Exactly solvable pieces for the spin-2 Heisenberg model on a partly bond-decorated hexagonal close-packed lattice, J = (1, 3/4)

Spins 2 sit on the infinite hexagonal close-packed lattice with an extra site on each bond of one kind. Its 3D cell has eight sites (A1, A2, B1 to B6), and A1(1,0,0) is A1 shifted by (1,0,0) cells. Each cell's 18 bonds form two symmetry classes:
class 1, J₁ = 1: A1–A1(1,0,0), A1–A1(0,1,0), A1–A1(1,1,0), A2–A2(1,0,0), A2–A2(0,1,0), A2–A2(1,1,0) (original bonds, making sheets)
class 2, J₂ = 3/4: A1–B1, A1–B2, A1–B3, A1–B4, A1–B5(0,0,−1), A1–B6(−1,0,0), A2–B1, A2–B2(1,0,1), A2–B3(0,−1,1), A2–B4(0,−1,0), A2–B5, A2–B6 (making a connected net)
H = Σ J Sᵢ·Sⱼ counts each bond once, with ħ = 1. Bound the ground-state energy per site, e.

Decimal bounds are rounded outwards (lower ones down, upper ones up). Gaps and percentages come from the printed numbers.

Let cₖ be the mean of ⟨S·S⟩ over class k. The classes have 3/4 and 3/2 bonds per site, so e = (3/4)c₁ + (9/8)c₂. An operator inequality on a small piece, averaged over its symmetry copies, constrains c₁ and c₂ in any state. Minimizing e under such constraints gives a lower bound. A piece's sites are numbered as listed, and a sum of spins shares its letter with its quantum number.

Single bonds allow −6 ≤ c₁, c₂ ≤ 4, so e ≥ −45/4, with the optimum c = (−6, −6).

Stars.
(a) On the six-arm star {A1, B1, B2, B3, B4, B5(0,0,−1), B6(−1,0,0)}, K = S₂+…+S₇ and T = S₁+K give S₁·K = (1/2)T(T+1) − (1/2)K(K+1) − 3, with minimum −26 at (K, T) = (12, 10) (next −24 at (11, 9), then −22 at (10, 8)). Its six bonds of class 2 give 6c₂ ≥ −26, which the last optimum's −36 violates.
(b) On the twelve-arm star {A1, B1, B2, B3, B4, A1(1,0,0), A1(−1,0,0), A1(0,1,0), A1(0,−1,0), B5(0,0,−1), B6(−1,0,0), A1(1,1,0), A1(−1,−1,0)}, K = S₂+…+S₁₃ and T = S₁+K give S₁·K = (1/2)T(T+1) − (1/2)K(K+1) − 3, with minimum −50 at (K, T) = (24, 22) (next −48 at (23, 21), then −46 at (22, 20)). Its six class-1 and six class-2 bonds give 6c₁ + 6c₂ ≥ −50, which the last optimum's −72 violates.
By (a) and (b), e = (1/16)(6c₂) + (1/8)(6c₁ + 6c₂) ≥ −13/8 − 25/4 = −63/8, now at c = (−4, −13/3).

Simplices.
(c) On the triangle {A1, A1(1,0,0), A1(1,1,0)}, T = S₁+S₂+S₃ gives S₁·S₂ + S₁·S₃ + S₂·S₃ = (1/2)T(T+1) − 9, with minimum −9 at T = 0 (next −8 at 1, then −6 at 2). Its three bonds of class 1 give 3c₁ ≥ −9, which the last optimum's −12 violates.
By (a) and (c), e = (3/16)(6c₂) + (1/4)(3c₁) ≥ −39/8 − 9/4 = −57/8, now at c = (−3, −13/3).

Complete multipartite pieces.
(d) On the square {A1, A1(1,0,0), A1(0,−1,0), A1(1,1,0)} (opposite corners first), K = S₁+S₂, L = S₃+S₄ and T = K+L give K·L = (1/2)T(T+1) − (1/2)L(L+1) − (1/2)K(K+1), with minimum −20 at (K, L, T) = (4, 4, 0) (next −19 at (4, 4, 1)). Its four bonds of class 1 give 4c₁ ≥ −20, which the last optimum's −12 satisfies.
They gain nothing, as c = (−3, −13/3) still satisfies the one inequality kept for these pieces.

Pieces with weighted inner bonds.
(e) On the three-triangle windmill {A1, A1(1,0,0), A1(0,−1,0), A1(−1,0,0), A1(−1,−1,0), A1(0,1,0), A1(1,1,0)}, K = S₂+S₃, L = S₄+S₅, M = S₆+S₇, N = K+L+M and T = S₁+N give 3S₁·N + 2S₆·S₇ + 2S₄·S₅ + 2S₂·S₃ = (3/2)T(T+1) − (3/2)N(N+1) + M(M+1) + L(L+1) + K(K+1) − 45, with minimum −60 at (K, L, M, N, T) = (2, 2, 2, 6, 4), (2, 2, 3, 7, 5), (2, 3, 3, 8, 6) and (3, 3, 3, 9, 7) (next −58), up to swapping like groups of sites. Its nine bonds of class 1, counted with their weights, give 24c₁ ≥ −60, which the last optimum's −72 violates.
By (a) and (e), e = (3/16)(6c₂) + (1/32)(24c₁) ≥ −39/8 − 15/8 = −27/4, now at c = (−5/2, −13/3).

Trial states give upper bounds.
Point the spins in a plane, with A1 at 0°, A2 at 0°, B1 at 180°, B2 at 130°, B3 at 230°, B4 at 230°, B5 at 180°, B6 at 230°, and turn them by 100°, 100° and 0° per cell along the three axes. Then c₁ = (8/3)cos 100° + (4/3)cos 160° and c₂ = (8/3)cos 130° + (4/3)cos 180°, so e ≤ −4.7153.
Put B1, B3, B4 and B5 down and A1, A2, B2 and B6 up, reversing with each step along the first axis. Then 4 of 6 and 10 of 12 bonds are antiparallel, so c = (−4/3, −8/3) and e ≤ −4.
On each antiparallel bond, with i up and j down, now apply exp(−2iθ SˣᵢSʸⱼ), and write s = sin θ, u = cos θ. These gates commute, and a partner of spin S shortens a site's mean spin by u^(2S). Summing 2S over a site's partners gives m = 36 (A1, A2), 8 (B1, B3, B4, B5) and 4 (B2, B6). With g = uᵐ⁻¹, a gated bond's ⟨S·S⟩ is multiplied by gᵢgⱼ + s(gᵢ + gⱼ), and any other's by u^(2S) for each partner that its ends don't share:
  c₁ = (4/3)u⁵⁶ − (8/3)u⁷⁰ − (16/3)su³⁵
  c₂ = −(2/3)u³⁸ + (2/3)u⁴⁰ − (8/3)u⁴² − (2/3)su³ − (8/3)su⁷ − (10/3)su³⁵
At s = 0.05, c ≈ (−1.4551, −2.8566) and e ≤ −4.3050.

Each row keeps the pieces above it, except in the last column. Gaps run from the exact fractions above to the −4.7153 of the coplanar state, relative to its magnitude.
pieces added | inequalities kept for these pieces (the strongest for each left side) | e ≥ | gap | e ≥ from these and single bonds
single bonds | 4 | −11.2500 | 139% | −11.2500
stars | 7 | −7.8750 | 67% | −7.8750
simplices | 1 | −7.1250 | 51% | −9.0000
complete multipartite pieces | 1 | −7.1250 | 51% | −10.5000
pieces with weighted inner bonds | 27 | −6.7500 | 43% | −7.8750
The last column also rests on:
  8c₁ + 6c₂ ≥ −48, from weights 3 (1–2, 1–3, 1–4, 1–5) and 2 (4–5) on the 5-site piece {A1, B1, B2, A1(1,0,0), A1(0,−1,0)}
  for simplices, e = (9/8)c₂ + (1/4)(3c₁) ≥ −27/4 − 9/4 = −9
  for complete multipartite pieces, e = (9/8)c₂ + (3/16)(4c₁) ≥ −27/4 − 15/4 = −21/2
  for pieces with weighted inner bonds, e = (9/16)c₂ + (3/32)(8c₁ + 6c₂) ≥ −27/8 − 9/2 = −63/8
Of the inequalities kept in all rows together, 30 aren't printed above, as no bound in the table needs them.

So −6.7500 ≤ e ≤ −4.7153. The coplanar state, with c ≈ (−1.7160, −3.0474), leaves slack 7.7156 in (a) and 18.8160 in (e). Multiplied by 3/16 and 1/32, that is 71% and 29% of the gap of 2.0347. With e ≤ −4.7153, single bonds and the lettered inequalities force −2.500 ≤ c₁ ≤ 0.213; −4.334 ≤ c₂ ≤ −2.524.